How low can the lattice energy of rigid-ion GaTeF be, over all crystal structures?

Ions are modelled as classical hard spheres with central point charges: Ga³⁺ of radius 0.6 Å, Te²⁻ of radius 2.2 Å and F⁻ of radius 1.35 Å. Two ions that don't overlap have the energy Z_i Z_j/r, with r in Å, so the unit is e²/(4πε₀ Å), about 14.4 eV. The radii only define a model, which needn't reproduce a real compound. Bound E₀, the infimum of the Ewald energy per formula unit over all periodic arrangements with the composition GaTeF, at any density and with any cell.

Bounds are rounded outwards (lower ones down, upper ones up), and the separate crystals' energies up. Gaps come from the printed bounds, as does the final percentage saved, which is rounded up.

Onsager spreads each charge over its ion's surface. By Newton's theorem no pair energy changes, and the total with the self-energies Z²/(2R) is a nonnegative field energy. So E₀ ≥ −(9/0.6 + 4/2.2 + 1/1.35)/2 ≈ −(15 + 1.8182 + 0.7407)/2 ≥ −8.78. Shells of like sign may overlap, since that only lowers their repulsion. So the cations' shells can grow by δ if the anions' shrink by δ. The best δ solves 9/(0.6 + δ)² = 4/(2.2 − δ)² + 1/(1.35 − δ)², and δ = 0.76 gives E₀ ≥ −(9/1.36 + 4/1.44 + 1/0.59)/2 ≈ −(6.6176 + 2.7778 + 1.6949)/2 ≥ −5.55.

The contact distances are Ga–Ga 1.2, Ga–Te 2.8, Ga–F 1.95, Te–Te 4.4, Te–F 3.55, F–F 2.7, and the radius ratios are 0.27 and 0.44. Each structure type (or its antitype) below has its free parameters tuned within a range and is shrunk until ions touch. Only the nearest shells are listed.
type | Te around Ga | F around Ga | touching, to 0.5% | volume (Å³) | E, at most
half-Heusler | 4 at 3.07, 12 at 5.89 | 4 at 3.07, 12 at 5.89 | Te–F | 89.5 | −3.810
PbFCl (c/a = 1.97) | 4 at 3.21, 1 at 3.90 | 4 at 2.97, 8 at 5.31 | Te–Te, Te–F | 84.2 | −3.712
The first is F-43m with a = 7.100, Te at (0, 0, 0), F at (1/2, 1/2, 1/2), Ga at (1/4, 1/4, 1/4). Separate crystals, (1/3) Ga₂Te₃ (corundum type, −8.206 each) + (1/3) GaF₃ (ReO₃ type, −4.591 each), give −4.265, which is lower.
The half-Heusler type lies 1.74 above the better smearing bound. No shells overlap in it, so all of that is field energy.

More generally, replace each pair energy by a smooth h_ij(r) that is no larger beyond contact. If the matrix of Fourier transforms ĥ_ij(k) is positive semidefinite, the sum of h over all pairs and self-pairs is a sum of squares over k, so E₀ ≥ −[h_GaGa(0) + h_TeTe(0) + h_FF(0)]/2. A semidefinite program takes h_ij as a Gaussian-smoothed pair energy plus a polynomial in r² times a Gaussian, and interval arithmetic verifies it. Its dual is the relaxed optimum, a set of neighbour shells (uncertified, and counted only above 0.02 neighbours) that no crystal need have. Gaps are relative to the best lattice energy found.
method | Te touching Ga | F touching Ga | h_GaGa(0), h_TeTe(0), h_FF(0) | lower bound | gap | seconds (per Gaussian width)
ionic radii | – | – | 15.000, 1.818, 0.741 | −8.78 | 106% | –
shifted radii | – | – | 6.618, 2.778, 1.695 | −5.55 | 30% | –
degree 3 | 3.79 | 2.97 | 4.877, 2.849, 1.720 | −4.723 | 11% | 0.4
degree 7 | 3.14 | 2.53 | 4.743, 2.739, 1.627 | −4.555 | 6.8% | 0.7
degree 15 | 3.05 | 2.52 | 4.747, 2.715, 1.613 | −4.538 | 6.4% | 1.4
degree 23 | 3.05 | 2.51 | 4.746, 2.715, 1.613 | −4.537 | 6.4% | 2.4
So −4.537 ≤ E₀ ≤ −4.265.

nearest shells | relaxed optimum | half-Heusler type
Ga around Ga | 6.88 at 4.25, 9.31 at 5.33 | 12 at 5.02, 6 at 7.10
Te around Ga | 3.05 at 2.80, 8.05 at 5.10 | 4 at 3.07, 12 at 5.89
F around Ga | 2.51 at 1.95, 9.67 at 4.24 | 4 at 3.07, 12 at 5.89
Te around Te | 2.87 at 4.40, 14.2 at 6.13 | 12 at 5.02, 6 at 7.10
F around Te | 8.91 at 3.55, 2.99 at 5.26 | 6 at 3.55, 8 at 6.15
F around F | 4.54 at 2.70, 10.5 at 4.38 | 12 at 5.02, 6 at 7.10
Without the hard cores between like charges, the bound falls to −5.023, and the optimum has Te–F pairs at 2.57 and F–F pairs at 1.49.

So forming GaTeF from the separate crystals above can save at most 6.4% of their lattice energy.